Six strictly correlated electrons in a row of three model atoms

On a continuous line, the density ρ is a sum of normalized peaks, with weights 3 for exp(−|x|), 0.9 for exp(−|x − 5|) and 2.1 for exp(−2|x − 10|). Pairs at distance d repel with w = 1/(d + 1). V is the least mean repulsion of any plan, a joint distribution of the six positions with density ρ.

Bounds on the repulsion are rounded outwards (lower ones down, upper ones up). Gaps come from the printed numbers.

Let N(x) be the mean number to the left of x. For falling, convex w, Seidl's plan is optimal (Colombo, De Pascale and Di Marino): draw t uniformly from (0, 1), and put the electrons where N(x) = t, t + 1, t + 2, t + 3, t + 4 and t + 5. It keeps the count in every interval as steady as whole numbers allow. Here the electrons' territories meet at x = −0.41, 0.40, 3.10, 8.87 and 10.03.

To bound its energy, cut t into K equal slices. Since w is convex, a pair's mean repulsion in a slice is at least w at its mean distance (Jensen), and at most the chord of w there, drawn across all distances that the positions' ranges allow (w at the least, if they are unbounded). For K = 5, with the chords from unrounded positions:
t | ranges of the positions | mean positions | repulsion ≥ | ≤
0 to 0.2 | −∞ to −2.02, −0.41 to −0.23, 0.40 to 0.62, 3.10 to 4.29, 8.87 to 9.38, 10.03 to 10.14 | −3.02, −0.31, 0.51, 3.76, 9.17, 10.08 | 2.945 | 3.214
0.2 to 0.4 | −2.02 to −1.32, −0.23 to −0.07, 0.62 to 0.90, 4.29 to 4.91, 9.38 to 9.63, 10.14 to 10.28 | −1.631, −0.146, 0.756, 4.627, 9.519, 10.206 | 3.194 | 3.233
0.4 to 0.6 | −1.32 to −0.92, −0.07 to 0.07, 0.90 to 1.29, 4.91 to 5.43, 9.63 to 9.80, 10.28 to 10.48 | −1.107, −0.002, 1.087, 5.150, 9.721, 10.376 | 3.255 | 3.288
0.6 to 0.8 | −0.92 to −0.63, 0.07 to 0.22, 1.29 to 1.92, 5.43 to 6.52, 9.80 to 9.92, 10.48 to 10.83 | −0.7676, 0.1414, 1.5766, 5.8762, 9.8650, 10.6388 | 3.193 | 3.240
0.8 to 1 | −0.63 to −0.41, 0.22 to 0.40, 1.92 to 3.10, 6.52 to 8.87, 9.92 to 10.03, 10.83 to ∞ | −0.51, 0.31, 2.45, 7.88, 9.98, 11.34 | 3.029 | 3.394

Averaging over the slices, with the last upper bound standing for V in gap/V:
K | V ≥ | V ≤ | gap/V | time
1 | 3.03 | 5.80 | 88% | 0.02 s
2 | 3.08 | 3.79 | 23% | 0.02 s
5 | 3.1232 | 3.2738 | 4.8% | 0.05 s
20 | 3.1367 | 3.1531 | 0.52% | 0.2 s
100 | 3.13831 | 3.13999 | 0.054% | 0.7 s
500 | 3.138464 | 3.138679 | 0.0069% | 4 s

The dual certificate is the Kantorovich potential u, whose slope at x is the leftward force from the other electrons when one is at x. With u(−∞) = 0, uncertified and from unrounded positions:
x | ρ | N(x) | the others | u′ | u
−5 | 0.010 | 0.010 | −0.4, 0.4, 3.2, 8.9, 10.0 | 0.08 | 0.57
−4 | 0.028 | 0.028 | −0.4, 0.4, 3.3, 9.0, 10.0 | 0.10 | 0.66
−3 | 0.075 | 0.075 | −0.3, 0.5, 3.6, 9.1, 10.1 | 0.15 | 0.79
−2 | 0.20 | 0.203 | −0.2, 0.6, 4.3, 9.4, 10.1 | 0.24 | 0.98
−1 | 0.55 | 0.553 | 0.0, 1.2, 5.3, 9.8, 10.4 | 0.37 | 1.28
0 | 1.5 | 1.503 | −1.1, 1.1, 5.1, 9.7, 10.4 | 0.04 | 1.59
1 | 0.56 | 2.456 | −1.2, 0.0, 5.0, 9.7, 10.3 | −0.28 | 1.38
2 | 0.23 | 2.819 | −0.6, 0.2, 6.7, 9.9, 10.9 | −0.15 | 1.17
3 | 0.14 | 2.986 | −0.4, 0.4, 8.8, 10.0, 12.2 | −0.08 | 1.05
4 | 0.19 | 3.138 | −2.4, −0.3, 0.5, 9.3, 10.1 | −0.06 | 0.97
5 | 0.46 | 3.440 | −1.2, 0.0, 1.0, 9.7, 10.3 | −0.03 | 0.93
6 | 0.17 | 3.731 | −0.7, 0.2, 1.7, 9.9, 10.7 | −0.0004 | 0.91
7 | 0.067 | 3.840 | −0.6, 0.3, 2.1, 9.9, 10.9 | 0.05 | 0.93
8 | 0.061 | 3.896 | −0.5, 0.3, 2.4, 10.0, 11.2 | 0.12 | 1.02
9 | 0.29 | 4.034 | −3.8, −0.4, 0.4, 3.3, 10.0 | 0.19 | 1.19
10 | 2.1 | 4.947 | −0.5, 0.3, 2.7, 8.6, 11.5 | −0.04 | 1.44
11 | 0.29 | 5.857 | −0.6, 0.3, 2.2, 7.3, 10.0 | −0.31 | 1.08
12 | 0.039 | 5.980 | −0.4, 0.4, 3.0, 8.8, 10.0 | −0.19 | 0.83

Moving the peaks, with their shapes fixed (K = 200):
centres | V ≥ | V ≤
0, 2.5, 5 | 4.22435 | 4.22525
0, 3.75, 7.5 | 3.53688 | 3.53763
0, 7.5, 15 | 2.70939 | 2.71005
0, 10, 20 | 2.48610 | 2.48680